Ground-state energy of a 13:1 mixture of point ions with Z = 1 and 13 in 3 dimensions

Classical point ions of the species P and Q, with charges Z = 1 and 13, fill space in the proportions 13:1. The pair energy is Z_i Z_j/r. A rigid background of charge density −1 neutralizes them, so a formula unit takes the volume 26. Bound E₀, the infimum of the energy per formula unit P₁₃Q over all periodic arrangements, with any cell.

Bounds are rounded outwards (lower ones down, upper ones up). Gaps and other differences come from the printed bounds.

Spread each charge over a ball of radius a. That can only lower the repulsions, and the smeared system's field energy is nonnegative. Undoing the self-energy and the change in the background's attraction leaves −3Z²/(5a) − 2πZa²/5 per particle (Onsager, Lieb and Narnhofer). With one radius for all, the best volume is ΣZ²/ΣZ = 182/26, so a = 1.187 and E₀ ≥ −138.1 (bounds use the unrounded a). It's better to let each cover just the background that it neutralizes, which gives −0.9Z²/a:
species | a | bound per particle | number
P | 0.62035 | −1.4508 | 13
Q | 1.4587 | −104.2744 | 1
The sum is E₀ ≥ −123.135.

Neutral crystals can coexist as thick slabs, and their energies add. The table gives Ewald energies per particle. It has the pure crystals and the best compounds tried (overall or for this composition), whose free parameters are tuned within a range.
formula | structure type | if unmixed | change | value, at most
P | bcc | – | – | −1.444230
Q | bcc | – | – | −103.802745
PQ | rock salt | −52.623488 | −0.16 | −52.782845
PQ | NiAs (c/a = 1.63) | −52.623488 | −0.16 | −52.782355
P₂Q | AlB₂ (c/a = 0.96) | −35.563735 | −0.015 | −35.579048
P₆Q | CaB₆ | −16.066875 | −0.053 | −16.119462
P₁₃Q | NaZn₁₃ | −8.755553 | 0.012 | −8.743795
The lowest combination with the right composition is 7 P + P₆Q, with E ≤ −122.945. Here P₆Q is Pm-3m with a = 2.668, Q at (0, 0, 0), P at (0.204, 1/2, 1/2). This state is 0.190 above the better smearing bound. Overlaps account (from unrounded values) for 10.2% (P–P), 3.2% (P–Q) and 14.9% (Q–Q), and field energy for the rest.

More generally, replace each pair energy by a smooth h_ij(r) that is no larger. If the matrix of Fourier transforms ĥ_ij(k) is positive semidefinite, the sum of h over all pairs and self-pairs is a sum of squares over k, so keeping k = 0 alone gives E₀ ≥ [Σ n_i n_j ∫(h_ij − v_ij)/26 − Σ n_i h_ii(0)]/2, where n = 13, 1 and v_ij is the true pair energy. A semidefinite program takes h_ij as a Gaussian-smoothed pair energy plus a polynomial in r² times a Gaussian, and interval arithmetic verifies it. Its dual is the relaxed optimum, a set of neighbour shells (uncertified, and counted only above 0.02 neighbours) that no crystal need have. The uniform balls aren't among these functions, which is why a low degree can do worse. The table has the nearest shell of each kind of pair. Gaps are relative to the size of the upper bound.
method | P around P | Q around P | Q around Q | lower bound | gap | seconds (per Gaussian width)
one radius | – | – | – | −138.1 | 12% | –
own radii | – | – | – | −123.135 | 0.15% | –
degree 3 | 17.9 at 1.21 | – | – | −123.851 | 0.74% | 0.7
degree 7 | 8.02 at 1.13 | 2.89 at 1.97 | 3.86 at 2.81 | −123.113 | 0.14% | 0.8
degree 15 | 7.96 at 1.13 | 2.72 at 1.95 | 2.8 at 2.77 | −123.049 | 0.085% | 1.2
degree 25 | 7.96 at 1.13 | 2.72 at 1.95 | 2.71 at 2.77 | −123.048 | 0.084% | 3.0
So −123.048 ≤ E₀ ≤ −122.945. For comparison, P has 8 P around P at 1.09; P₆Q has 1 P around P at 1.09, 4 Q around P at 1.96 and 6 Q around Q at 2.67.

Do the species mix? For one species with Z = 1 at density 1, the same method proves an energy ε of at least −1.44811 per particle. By scaling, a fully separated state, whatever its crystals, has E ≥ Σ n Z^(5/3) ε ≥ −122.907, and the pure crystals above give E ≤ −122.577. The combination above is lower, so mixing saves between 0.038 and 0.471 per formula unit.